The size of the ground state of the smeared Cornell potential for bottomonium, from energies alone

In the continuum in three dimensions, H = −0.2∇² + V(r), in GeV and GeV⁻¹, for two quarks of mass 5, with V(r) = −0.6 erf(2r)/r + 0.18r. Without its wavefunction, bound the ground state's kinetic energy ⟨T⟩, ⟨r²⟩, ⟨1/r⟩, the density at the origin, and the polarizability α, defined by the second-order shift −½αF² under a potential Fz. Each gap is relative to the middle of its interval.

Bounds are rounded outwards (lower ones down, upper ones up), and the least transition energy Δ is rounded down. Gaps and other percentages come from the printed numbers.

Validated node counts give −0.119449 < E < −0.1194488 for the ground state, and put the lowest p level above 0.2888706. So every dipole transition costs at least Δ = 0.408319. The Thomas–Reiche–Kuhn sum Σ(Eₙ − E)|⟨n|z|0⟩|² = 0.2 then gives ⟨r²⟩ ≤ 0.6/Δ ≤ 1.4695 and ⟨T⟩ ≥ 3Δ/4 ≥ 0.30623 (Bertlmann–Martin).

For any f, the ground-state energy E(δ) of H + δf is concave in δ, with slope ⟨f⟩ at 0. So ⟨f⟩ lies between (E(δ) − E)/δ and (E − E(−δ))/δ, which need only lower bounds on E(±δ) and the upper bound on E. A numerical wavefunction was used to choose the size of δ, but any δ gives valid bounds.

For f = T, which changes the mass:
δ | E(δ) above | lower | E(−δ) above | upper | gap
0.1 | −0.08713 | 0.323 | −0.15505 | 0.357 | 10%
0.02 | −0.1127411 | 0.3353 | −0.1262872 | 0.3420 | 2.0%
0.004 | −0.1180971 | 0.3379 | −0.1208060 | 0.3393 | 0.41%

For f = r², H − δf is unbounded below, which gives no upper bound:
δ | E(δ) above | lower
0.02 | −0.092520 | 1.346
0.004 | −0.1138756 | 1.393
0.0008 | −0.1183258 | 1.4037

For f = 1/r:
δ | E(δ) above | lower | E(−δ) above | upper | gap
0.05 | −0.057824 | 1.232 | −0.184087 | 1.293 | 4.8%
0.01 | −0.106887 | 1.256 | −0.132132 | 1.269 | 1.0%
0.002 | −0.1169269 | 1.2609 | −0.1219758 | 1.2635 | 0.21%

For f = V′ = 0.18 + 0.6 erf(2r)/r² − 2.4e^(−4r²)/(√π r):
δ | E(δ) above | lower | E(−δ) above | upper | gap
0.02 | −0.1041711 | 0.7638 | −0.1348149 | 0.7684 | 0.60%
0.004 | −0.1163863 | 0.76562 | −0.1225151 | 0.76658 | 0.13%
0.0008 | −0.1188361 | 0.76587 | −0.1200619 | 0.76638 | 0.067%

From ⟨T⟩ ≤ 0.3393, Heisenberg's inequality gives ⟨r²⟩ ≥ 0.45/⟨T⟩ ≥ 1.3262, and its Coulomb version gives ⟨1/r⟩ ≤ √(⟨T⟩/0.2) ≤ 1.3025. The first is exact for a Gaussian and the second for an exponential. At the uncertified true values, ⟨T⟩ ≈ 0.33861, ⟨r²⟩ ≈ 1.4066 and ⟨1/r⟩ ≈ 1.2622, these two inequalities miss by 5.5% and 3.1%, while the sum rule misses ⟨r²⟩ by 4.5% and ⟨T⟩ by 9.6%.

Altogether 1.4037 ≤ ⟨r²⟩ ≤ 1.4695. Since α = 2Σ|⟨n|z|0⟩|²/(Eₙ − E), Cauchy–Schwarz with the sum rule gives α ≥ ⟨r²⟩²/0.9 ≥ 2.18 (Kirkwood), and replacing each denominator by Δ gives α ≤ 2⟨r²⟩/(3Δ) ≤ 2.40. By Schwinger's identity, |ψ(0)|² = ⟨V′⟩/(0.8π) is between 0.30472 and 0.30494.

The same steps for other parameters, each with its own small δ:
- V = −0.6 erf(0.5r)/r + 0.18r has Δ = 0.22926 and 0.1719 ≤ ⟨T⟩ ≤ 0.1748, so 2.574 ≤ ⟨r²⟩ ≤ 2.618, which miss the uncertified 2.6025 by 1.1% and 0.60%. Concavity gives ⟨r²⟩ ≥ 2.597, so 7.49 ≤ α ≤ 7.62.